XY network of five spins with a mode that reaches three spins

With Pauli matrices X, Y, Z, and no cut-off on the quanta, whose energy is the unit,
H = h + a†a + gV(a + a†), g = 0.6,
h = 0.25(X₁X₂ + Y₁Y₂ + X₁X₄ + Y₁Y₄ + X₂X₃ + Y₂Y₃ + X₂X₅ + Y₂Y₅ + X₃X₄ + Y₃Y₄ + X₃X₅ + Y₃Y₅ + X₄X₅ + Y₄Y₅),
V = Z₁ + Z₃ + Z₄.
Enclose the lowest energy E.

Bounds are rounded outwards (lower ones down, upper ones up). Gaps come from the printed numbers.

h has the lowest level −1.635. With |A|² = A†A, dropping |a + gV|² leaves h − 0.36V² ≥ −3.826, where
V² = 3 + 2(Z₁Z₃ + Z₁Z₄ + Z₃Z₄).
The bound ignores the commutators
C = [h, V] = 0.5i(X₁Y₂ − Y₁X₂ − X₂Y₃ + Y₂X₃ + X₃Y₅ − Y₃X₅ + X₄Y₅ − Y₄X₅),
D = [V, C] = −X₁X₂ − Y₁Y₂ − X₂X₃ − Y₂Y₃ − X₃X₅ − Y₃Y₅ − X₄X₅ − Y₄Y₅,
C†C = 2 − 0.5(Z₁Z₂ − X₁X₃ − Y₁Y₃ + Z₂Z₃ − X₂X₅ − Y₂Y₅ − X₃X₄ − Y₃Y₄ + Z₃Z₅ + Z₄Z₅) + 0.5(X₁Y₂X₃Y₅ − X₁Y₂Y₃X₅ − Y₁X₂X₃Y₅ + Y₁X₂Y₃X₅ + X₁Y₂X₄Y₅ − X₁Y₂Y₄X₅ − Y₁X₂X₄Y₅ + Y₁X₂Y₄X₅ − X₂Y₃X₄Y₅ + X₂Y₃Y₄X₅ + Y₂X₃X₄Y₅ − Y₂X₃Y₄X₅).

Eigenstates have ⟨[H, Va]⟩ = ⟨(C − V)a − gV²⟩ = 0. Adding cg times this and its adjoint turns the square into |a + g(1 − c)V − gcC|², and leaves h − g²[(1 + c²)V² − c(1 − c)D + c²C†C]. Its lowest level, a lower bound on E for any c, is at least −3.824 at c = 0.01, −3.823 at 0.02, −3.822 at 0.03, −3.824 at 0.05 and −3.841 at 0.1 (near the best of eleven values tried, 20 ms in all). For c = 0.03 the operator is
h − 0.360324V² + 0.010476D − 0.000324C†C = −1.08162 + 0.239524(X₁X₂ + Y₁Y₂ + X₂X₃ + Y₂Y₃ + X₃X₅ + Y₃Y₅ + X₄X₅ + Y₄Y₅) + 0.000162(Z₁Z₂ − X₁X₃ − Y₁Y₃ + Z₂Z₃ + Z₃Z₅ + Z₄Z₅) − 0.720648(Z₁Z₃ + Z₁Z₄ + Z₃Z₄) + 0.25(X₁X₄ + Y₁Y₄) + 0.249838(X₂X₅ + Y₂Y₅ + X₃X₄ + Y₃Y₄) − 0.000162(X₁Y₂X₃Y₅ − X₁Y₂Y₃X₅ − Y₁X₂X₃Y₅ + Y₁X₂Y₃X₅ + X₁Y₂X₄Y₅ − X₁Y₂Y₄X₅ − Y₁X₂X₄Y₅ + Y₁X₂Y₄X₅ − X₂Y₃X₄Y₅ + X₂Y₃Y₄X₅ + Y₂X₃X₄Y₅ − Y₂X₃Y₄X₅).

The adiabatic bound works with the coordinate q = (a + a†)/2 instead. The zero-point energy of an oscillator of frequency κ gives a†a ≥ (1 − κ²)q² − (1 − κ)/2, and what is left can be minimized at each q. The lowest level of h + 1.2qV is concave in q, so it lies above its chords, and its slope is at most 3.6 in size. At q = 0, ±0.4, …, ±2.4 it is at least −1.635, −2.235, −3.506, −4.906, −6.325, −7.752, −9.184. With κ = 0.1 the worst piece is −0.617 − 3.5675q + 0.99q² − 0.45, at q ≈ 1.802, so E ≥ −4.281. A finer and wider grid gives −4.280 at κ = 0.1, and a coherent state at q = 1.8 gives E ≤ −3.797.

Ritz gives −2.094 with 1 quantum, −2.738 with 2, −3.431 with 4, −3.781 with 8 and −3.8019642 with 16. From below, E ≥ x if every 32×32 pivot Fₙ = h + n − x − (n + 1)g²VFₙ₊₁⁻¹V is positive, where a completed square shows Fₙ ≥ n/2 for large n. With that and Ritz at 29 quanta, E is in [−3.8019649, −3.8019648] (90 ms). Relative to the shift from h's level (≈ 2.17) the gaps are 1.1% (square), 0.92% (commutator) and 22% (adiabatic).

uncertified means | h | V² | D | C†C
lowest level at c = 0 | −0.67 | 8.77 | 0.67 | 1.00
at c = 0.03 | −0.66 | 8.79 | 0.64 | 1.00
Ritz state, with ⟨a†a⟩ ≈ 3.2 | −0.62 | 8.87 | 0.49 | 1.00

As g varies, with the lower bounds on the left:
g | square | commutator (c) | adiabatic (κ) | E | coherent state
0.15 | −1.672 | −1.665 (0.2) | −1.769 (0.85) | [−1.659, −1.658] | −1.645
0.3 | −1.822 | −1.795 (0.2) | −2.012 (0.5) | [−1.762, −1.761] | −1.704
0.45 | −2.470 | −2.465 (0.05) | −2.890 (0.15) | [−2.437, −2.436] | −2.424
0.6 | −3.826 | −3.822 (0.03) | −4.280 (0.1) | [−3.802, −3.801] | −3.797
0.9 | −7.829 | −7.827 (0.01) | −8.309 (0.05) | [−7.817, −7.816] | −7.815
1.2 | −13.482 | −13.481 (0.01) | −13.975 (0) | [−13.475, −13.474] | −13.464